Delsarte–Yudin and Cohn–Woo three-point bounds for 35 particles on the sphere S⁴ with the Gaussian core exp(−4r²)

N = 35 classical particles lie on the unit sphere in ℝ⁵, and r is the chord between two. The energy E sums exp(−4r²) over all 595 pairs, and E₀ is its minimum.

Bounds are rounded outwards (lower ones down, upper ones up). The percentages that pairs and triples leave or close come from the printed bounds.

With t = x·y = 1 − r²/2, a pair has f(t) = exp(8t − 8). The zonal polynomials of S⁴ are P₁ = t, P₂ = (5t² − 1)/4, P₃ = (7t³ − 3t)/4, P₄ = (21t⁴ − 14t² + 1)/8, P₅ = (33t⁵ − 30t³ + 5t)/8, P₆ = (429t⁶ − 495t⁴ + 135t² − 5)/64, … By the addition theorem, each structure factor S_k = 1 + (2/35) Σ_pairs P_k(t) is a sum of squares. For h = Σ c_k P_k,
E = 612.5 c₀ − 17.5 h(1) + Σ_pairs (f − h) + 17.5 Σ_(k≥1) c_k S_k,
so E₀ ≥ 612.5 c₀ − 17.5 h(1) if h ≤ f and c₁, c₂, … ≥ 0.

Where should h touch f? The uniform moments are ⟨t^j⟩ = 0, 1/5, 0, 3/35, 0, 1/21, … If S₁ to S_m vanished, a particle's 34 partners would have Σ t^j = 35⟨t^j⟩ − 1 = −1, 6, −1, 2, −1, 2/3, … up to j = m. Rule m, the Gauss or Radau quadrature for these sums, puts w partners at each root t of a polynomial. As f's derivatives are nonnegative, its Hermite interpolant there is an h ≤ f. Each has c_k ≥ 0, and proves E₀ ≥ 17.5 Σ w f. The last column is the rule's own 1 + Σ w P_(m+1)(t), which no real configuration can make negative. All entries are calculated from the unrounded t and w.
m | polynomial | t (w) | f(t) | lower bound | S_(m+1)
1 | 34t + 1 | −1/34 (34) | 0.0002651 | 0.15 | −7.5
2 | (t + 1)(33t − 5) | −1 (5.34), 5/33 (28.66) | 1.125×10⁻⁷, 0.001127 | 0.56 | −7.4
3 | 29t² + 4t − 5 | −0.490 (15.4), 0.352 (18.6) | 6.662×10⁻⁶, 0.005603 | 1.825 | −2.2
4 | (t + 1)(35t² − 2t − 5) | −1 (1.31), −0.350 (17.16), 0.408 (15.52) | 1.125×10⁻⁷, 2.032×10⁻⁵, 0.008747 | 2.382 | −0.94
5 | 21t³ + 14t² − 5t − 2 | −0.815 (3.25), −0.275 (16.28), 0.424 (14.47) | 4.927×10⁻⁷, 3.706×10⁻⁵, 0.009982 | 2.537 | 2.6
At m = 6, the rule has a root outside (−1, 1). Rule 5 has S₇ = 2.8, S₈ = −0.69, S₉ = 0.22, S₁₀ = 1.5, S₁₁ = 1.1. Imposing S_k ≥ 0 up to k = 20 gives 2.553.

For an explicit h of degree 5, round the nodes to −0.8, −0.8, −0.3, −0.3, 0.4, 0.4 (doubled where h is tangent). Calculated unrounded and shown to 6 decimals, f's divided differences are
order 0: 0.000001, 0.000001, 0.00003, 0.00003, 0.00823, 0.00823
order 1: 0.000004, 0.00006, 0.000243, 0.011713, 0.065838
order 2: 0.000111, 0.000367, 0.016385, 0.077321
order 3: 0.000514, 0.013348, 0.087051
order 4: 0.010696, 0.061419
order 5: 0.042269
h = 0.000001 + 0.000004(t + 0.8) + 0.000111(t + 0.8)² + 0.000514(t + 0.8)²(t + 0.3) + 0.010696(t + 0.8)²(t + 0.3)² + 0.042269(t + 0.8)²(t + 0.3)²(t − 0.4)
= −0.000184 − 0.000089t + 0.012906t² + 0.058282t³ + 0.08678t⁴ + 0.042269t⁵
= 0.009835 + 0.034954 P₁ + 0.056608 P₂ + 0.055262 P₃ + 0.033059 P₄ + 0.010247 P₅.
Here f − h = (t + 0.8)²(t + 0.3)²(t − 0.4)² f⁽⁶⁾(ξ)/720 ≥ 0, h(1) = 0.199965 and E₀ ≥ 2.52.

Could real particles follow rule 5? Call its shells A, B, C. The polynomials ℓ_a = Σ ℓ_ak P_k that are 1 on shell a and 0 on the others are 0.1243 − 0.2222 P₁ + 1.1951 P₂, 0.3861 − 1.0358 P₁ − 2.1177 P₂, 0.4896 + 1.258 P₁ + 0.9226 P₂. Sums of their products would be uniform averages, so a pair in shell c, at t, would carry 35 Σ ℓ_ak ℓ_bk P_k(t)/n_k − ℓ_a(1)δ_bc − ℓ_b(1)δ_ac triangles with the other sides a and b, where n_k = 1, 5, 14 counts harmonics. The table uses the unrounded t and ℓ, and takes each triangle on one of its sides.
ab on c | Gram determinant | count
AA on A | −2.079 | 0.14
AB on A | −0.772 | −0.544
AC on A | 0.054 | 2.657
BB on A | 0.06 | 5.609
BC on A | 0.27 | 11.215
CC on A | −0.318 | 0.594
BB on B | 0.731 | 6.944
BC on B | 0.733 | 7.216
CC on B | 0.465 | 5.01
CC on C | 0.613 | 7.695
The count is negative for AB on A. The count is positive, although a negative determinant forbids the triangle, for AA on A and CC on A.

For three distinct particles x, y, z let u = x·y, v = x·z, p = y·z − uv and q = (1 − u²)(1 − v²). The zonal polynomials of the azimuths about x become Q₀ = 1, Q₁ = p, Q₂ = (4p² − q)/3, Q₃ = 2p³ − pq, Q₄ = (16p⁴ − 12p²q + q²)/5, Q₅ = (16p⁵ − 16p³q + 3pq²)/3, … Averaged over triples, M_k[i, j] = 33⟨u^i v^j Q_k⟩ + ⟨u^(i+j) (1 − u²)^k⟩ is positive semidefinite, by the same addition theorem, and the Gram determinant requires q ≥ p². A semidefinite program adds this up to total degree D, and interval arithmetic verifies its bound.
D | moments | nearest shells t (w) with w > 0.06, uncertified | lower bound | seconds
10 | 66 | −1 (0.2), −0.89 (1.5), −0.5 (6.3), −0.2 (12), 0.43 (14.1) | 2.589 | 0.9
12 | 101 | …, −0.9 (1.4), −0.54 (5.6), −0.22 (12.4), 0.16 (1), 0.43 (13.5) | 2.620 | 1.9
14 | 146 | …, −0.56 (3.2), −0.38 (6.9), −0.14 (8.4), 0.34 (2.3), 0.45 (11.6) | 2.633 | 7.5
16 | 203 | …, −0.47 (7.1), −0.24 (6.2), −0.07 (5.1), 0.41 (6.3), 0.46 (7.3) | 2.650 | 21

The best of 1000 numerical descents has, numerically, 19 kinds of site, with t from −0.98 to 0.569. Its verified energy gives 2.650 ≤ E₀ ≤ 2.770. Pairs alone leave 7.8% of the upper bound. Triples close 16.6% of that at D = 10, 30.9% at D = 12, 36.9% at D = 14 and 44.7% at D = 16, leaving 4.3%.

At D = 12 the gain over pairs (uncertified) falls to 80% without M₀, 14% without M₁, 50% without M₂ and 76% without M₃. It stays above 95% without any one of q ≥ p², M₄ and M₅. These tests don't cover the other constraints. At D = 16, S₁ to S₉ are 0.00023, 0.0020, 0, 0.0029, 0.15, 2.7, 1.6, 0.72, 0.15 in the relaxed optimum (where 0 means under 10⁻⁴) and 0.00069, 0.0012, 0.016, 0.0080, 0.27, 2.7, 1.4, 0.65, 0.42 in the trial. On the trial, the certificate's slack comes from penalized triangles (35%), M₂ (15%), M₃ (14%), M₄ (13%), M₀ (12%), M₁ (8%) and smaller terms (3%).